Stability against breakup of t π⁺ K⁻ K⁻

Four point charges move in continuous three-dimensional space, with H = Σ pᵢ²/2mᵢ + Σᵢ<ⱼ qᵢqⱼ/rᵢⱼ and ħ = 1. Particles 1 to 4 are t, K⁻, K⁻, π⁺, with charges +1, −1, −1, +1 and masses 26.58, 4.672, 4.672, 1.321 in muon masses, so that energies are in muonic hartree. Only Coulomb forces act, and nothing decays. E is the bottom of the spectrum, at zero total momentum, with identical particles symmetric in space. Labels such as 12 name groups of particles. Is there a bound state, and by how much?

All bounds are rounded outwards (lower ones down, upper ones up), with T and the required −V rounded up. Percentages come from the printed numbers and, except the first trial function's, are rounded down.

By the HVZ theorem the continuum starts at the lowest breakup into two fragments. A trial energy proves binding only against lower bounds on those. A fragment with no attraction counts as 0, and a pair with attraction −g/r and ν = 1/mᵢ + 1/mⱼ has −g²/(2ν). Triples are bounded below by a verified local energy (Barta) or by their pairs. Upper bounds come from Gaussians or from their own breakups. Rounded outwards:
12 (t K⁻), 13: g = 1, ν = 1/26.58 + 1/4.672, energy [−1.98679, −1.98678]
24 (K⁻ π⁺), 34: g = 1, ν = 1/4.672 + 1/1.321, energy [−0.51492, −0.51491]
123 (t K⁻ K⁻): [−2.09456, −2.08242], at least 4.8% below its pair 12
124 (t K⁻ π⁺), 134: [−1.98978, −1.98678], not shown to be below its pair 12
234 (K⁻ K⁻ π⁺): [−0.55486, −0.55186], at least 7.1% below its pair 24

The breakups, up to symmetry, are:
fragments | their charges | energy
12 + 34 | 0, 0 | [−2.50171, −2.50169]
123 + 4 | −1, +1 | [−2.09456, −2.08242]
124 + 3 | +1, −1 | [−1.98978, −1.98678]
234 + 1 | −1, +1 | [−0.55486, −0.55186]
14 + 23 | +2, −2 | 0
The lowest is 12 + 34.

A first trial function is exp(−Σ aᵢⱼrᵢⱼ²), with a₁₂ = a₁₃ = 1.9, a₂₄ = a₃₄ = 0.14 and the rest zero. Its kinetic energy is (3/2)Σaν ≈ (3/2)(2 × 1.9 × 0.2517 + 2 × 0.14 × 0.9710) ≈ 1.843. Each ⟨1/r⟩ is √(8/(πΩ)), where Ω is the pair's resistance in a network of conductances aᵢⱼ: Ω₁₂ = Ω₁₃ = 0.5083, Ω₁₄ = 3.835, Ω₂₃ = 0.9804, Ω₂₄ = Ω₃₄ = 3.817. The potential energy is −2 × 2.238 + 0.8149 + 1.612 − 2 × 0.8168 ≈ −3.683. The total, about −1.840, is 26% short of −2.50171.

Sums of such Gaussians, symmetrized and with every aᵢⱼ locally optimized as a random search adds terms, under a growing cap on their widths, give in ball arithmetic the upper bounds U. Margins are relative, and rounded down.
Gaussians | U | margin below −2.50171 | seconds
1 | −2.189 | −12.5% | 0.02
3 | −2.473 | −1.15% | 0.08
8 | −2.568 | 2.64% | 0.3
20 | −2.60000 | 3.92% | 1
60 | −2.60706 | 4.21% | 3.0
200 | −2.60760 | 4.23% | 16

U first passes −2.50171 with eight Gaussians. The system is bound, by at least 0.105. A separate splitting of H into triples gives E ≥ −2.9295, so the binding energy is at most 0.428.

In the last trial state (⟨1/r⟩ is rounded so as to raise the energy, and ⟨r⟩ is uncertified):
pairs | qᵢqⱼ | ⟨1/r⟩ | ⟨r⟩ | ⟨r⟩ of the pair alone
12, 13 | −1 | 2.7401 | 0.670 | 0.377
14 | +1 | 0.83381 | 1.62 | –
23 | +1 | 1.2764 | 1.06 | –
24, 34 | −1 | 0.92251 | 1.56 | 1.46
Its potential energy is thus V ≤ −5.2150, and its kinetic energy is found to be T ≤ 8.6167/m₁ + 4.3796/m₂ + 4.3796/m₃ + 0.53982/m₄. For other masses the same state, best dilated, gives E ≤ −V²/(4T). That proves binding if it's below each breakup whose fragments don't have opposite charges, since a 1/r tail binds any that do. For example:
change | T | E ≤ | those breakups ≥ | verdict
m₁ × 0.8 | 2.6887 | −2.5287 | −2.4302 (12 + 34) | bound
m₁ × 1.25 | 2.5429 | −2.6737 | −2.5630 (12 + 34) | bound
m₂ × 0.8 | 2.8421 | −2.3922 | −2.4748 (13 + 24) | undecided
m₂ × 1.25 | 2.4202 | −2.8092 | −2.9090 (12 + 34) | undecided
m₄ × 0.8 | 2.7099 | −2.5089 | −2.4178 (12 + 34) | bound
m₄ × 1.25 | 2.5260 | −2.6916 | −2.5969 (12 + 34) | bound
m₂ and m₃ × 0.8 | 3.0764 | −2.2100 | −2.1265 (12 + 34) | bound
m₂ and m₃ × 1.25 | 2.2327 | −3.0452 | −2.9327 (12 + 34) | bound
At the original masses it's enough that −V ≥ 5.1084 > √(4 × 2.6077 × 2.50171). The repulsions add up to at most 2.111 and can only raise thresholds, so they could all be 5.0% stronger.

Suppose that only one level of the trial state's symmetry lay below ρ = −2.50171, which isn't proved. With the state's variance of 0.147 and ρ − U ≥ 0.105, Temple's inequality would give E ≥ −2.607605 − 0.147/0.105 ≥ −4.01, no better than −2.9295. A further calculation, which weights the residual by the inverse kinetic energy (Lehmann and Goerisch), would give −2.608524. Without the hypothesis, this shows only that some level lies between that value and ρ.